Contact forces on a line: energy bounds for ABCD with masses 2 : 6 : 1 : 1

Particles on a continuous line, at zero total momentum, have H = Σpᵢ²/2mᵢ − Σgᵢⱼ δ(xᵢ − xⱼ), with ħ = 1, masses m_A = 2, m_B = 6, m_C = 1 and m_D = 1, and couplings g_AB = 2, g_AC = 1, g_AD = 3, g_BC = −1, g_BD = −1 and g_CD = 2. Bound the bottom E of the spectrum of ABCD, and test its stability.

Bounds given as decimals are rounded outwards (lower ones down, upper ones up), and decimal values of ε down. Percentages come from the printed numbers.

Pairs. If the kinetic energy is shared out as Σaᵢⱼpᵢⱼ², with pᵢⱼ conjugate to xᵢ − xⱼ, each attractive pair contributes at least −g²/4a. With μ the reduced mass, the naive a = 1/(6μ) drops the pairs' overall motion, and Hall and Post's a = (mᵢ + mⱼ)/(2μΣm) does not. Their optimized version also mixes spectators' momenta into each pᵢⱼ (particles are numbered alphabetically). Percentages are gaps to the best upper bound, relative to its size.
The attractive pairs AB, AC, AD and CD get a = (1/9, 1/4, 1/4, 1/3) and E ≥ −9 − 1 − 9 − 3 = −22 (239%), or a = (4/15, 9/40, 9/40, 1/5) and E ≥ −15/4 − 10/9 − 10 − 5 = −715/36 (206%). With p₁₂ = (p₁ − p₂)/2 + (1/10)p₄, p₁₃ = (p₁ − p₃)/2 + (13/36)p₂ + (5/18)p₄, p₁₄ = (p₁ − p₄)/2 + (3/10)p₂ + (1/10)p₃ and p₃₄ = (p₃ − p₄)/2 − (1/5)p₁ − (7/40)p₂, the shares can be a = (0.30188, 0.27828, 0.63127, 0.59782), rounded down, and E ≥ −9.448 (45%).

Orderings. Cut space into the orderings of the particles, and split each contact's g into shares y and y′ for the two orderings that meet there. In one ordering, give the particles numbers u that step up by y from left to right. Completing the squares |∂ᵢΨ + 2mᵢuᵢΨ|², with Σmu shifted to 0, absorbs those shares and leaves the energy ε = −2[Σmu² − (Σmu)²/Σm], so E ≥ min ε. One choice is y = g/2. Another is Barta's, 2mᵢuᵢ = −∂ᵢ ln ψ for ψ = exp(−Σκᵢⱼ|xᵢ − xⱼ|) with κ = μg, and then ε is ψ's local energy. Mirror images are counted together.
Here κ = 3 (AB), 2/3 (AC), 2 (AD), −6/7 (BC), −6/7 (BD) and 1 (CD).
ordering | ε for y = g/2 | 2mu from ψ | its ε
ABCD | −21/5 | −17/3, 33/7, −25/21, 15/7 | −12.885
ABDC | −21/5 | −17/3, 33/7, 1/7, 17/21 | −10.218
ACBD | −1 | −17/3, 11/21, 3, 15/7 | −11.211
ACDB | −21/5 | −17/3, 11/21, 27/7, 9/7 | −15.742
ADBC | −21/5 | −17/3, 13/7, 3, 17/21 | −10.830
ADCB | −69/5 | −17/3, 13/7, 53/21, 9/7 | −13.075
BACD | −69/5 | −9/7, 1/3, −25/21, 15/7 | −3.171
BADC | −141/5 | −9/7, 1/3, 1/7, 17/21 | −0.504
BCAD | −24/5 | −9/7, −53/21, 5/3, 15/7 | −6.313
BDAC | −36/5 | −9/7, −27/7, 13/3, 17/21 | −12.599
CABD | −29/5 | −17/21, −13/3, 3, 15/7 | −8.069
CBAD | −12 | −17/21, −3, 5/3, 15/7 | −4.069
Halving is limited by BADC, where u = (0, 1, 5/2, 7/2) and E ≥ −2[41/2 − 8²/10] = −141/5 (334%). Barta's choice is limited by ACDB, and gives E ≥ −15.742 (142%).

Best shares. Maximizing min ε, with y + y′ ≥ g at each contact, is a convex problem, whose solution is rounded here. The last column compares its multipliers with the orderings' probabilities in the best one-term trial state, each rounded so that they add up to 1.
ordering | y | ε | probability
ABCD | 1.38, −0.89, 1.24 | −7.269 | 0.104 / 0.060
ABDC | 1.48, −0.59, 0.76 | −7.231 | 0.140 / 0.104
ACBD | 1.5, −0.11, 0.5 | −7.311 | 0.006 / 0.027
ACDB | 0.87, 1.46, −1.5 | −7.256 | 0.069 / 0.028
ADBC | 1.81, −0.41, 0.16 | −7.233 | 0.021 / 0.058
ADCB | 1.6, 0.54, −1.16 | −7.296 | 0.085 / 0.035
BACD | 0.62, −0.28, 1.67 | −7.272 | 0.102 / 0.119
BADC | 0.52, 0.85, 0.33 | −7.237 | 0.130 / 0.207
BCAD | −1.25, 1.28, 1.4 | −7.207 | 0.116 / 0.067
BDAC | −1.58, 2.15, 0.13 | −7.259 | 0.166 / 0.093
CABD | −0.5, 1.31, 0.58 | −7.225 | 0.029 / 0.090
CBAD | 0.25, 0.69, 1.19 | −7.287 | 0.032 / 0.112
So E ≥ −7.311, and with six decimals in y, E ≥ −7.251 (12%, 0.1 s).

Upper bounds. The state exp(−Σ c × gap between neighbours) is continuous if each rate c depends only on the two groups that the gap separates, and an ordering then has weight Π1/c, as does its mirror image.
Barta's ψ has c = 17/3 (A|BCD), 9/7 (B|ACD), 17/21 (C|ABD), 15/7 (D|ABC), 20/21 (AB|CD), 36/7 (AC|BD) and 80/21 (AD|BC), and the weighted mean of its unrounded ε gives E ≤ −4.748. Rates (5, 2.5, 1.5, 2.6, 2.3, 5.1, 4.1) give −6.191, and a sum of six such terms gives −6.497 (10 s).

Result. The same method bounds the fragments, whose energies are the break-up thresholds. For the whole cluster, −7.251 ≤ E ≤ −6.497. The thresholds obey E(ABD) ≥ −5.514, E(ACD) ≥ −5.337, E(CD) + E(AB) ≥ −4.000 and E(ABC) ≥ −3.064, and the rest are no lower than the last, so ABCD is stable by at least 0.98.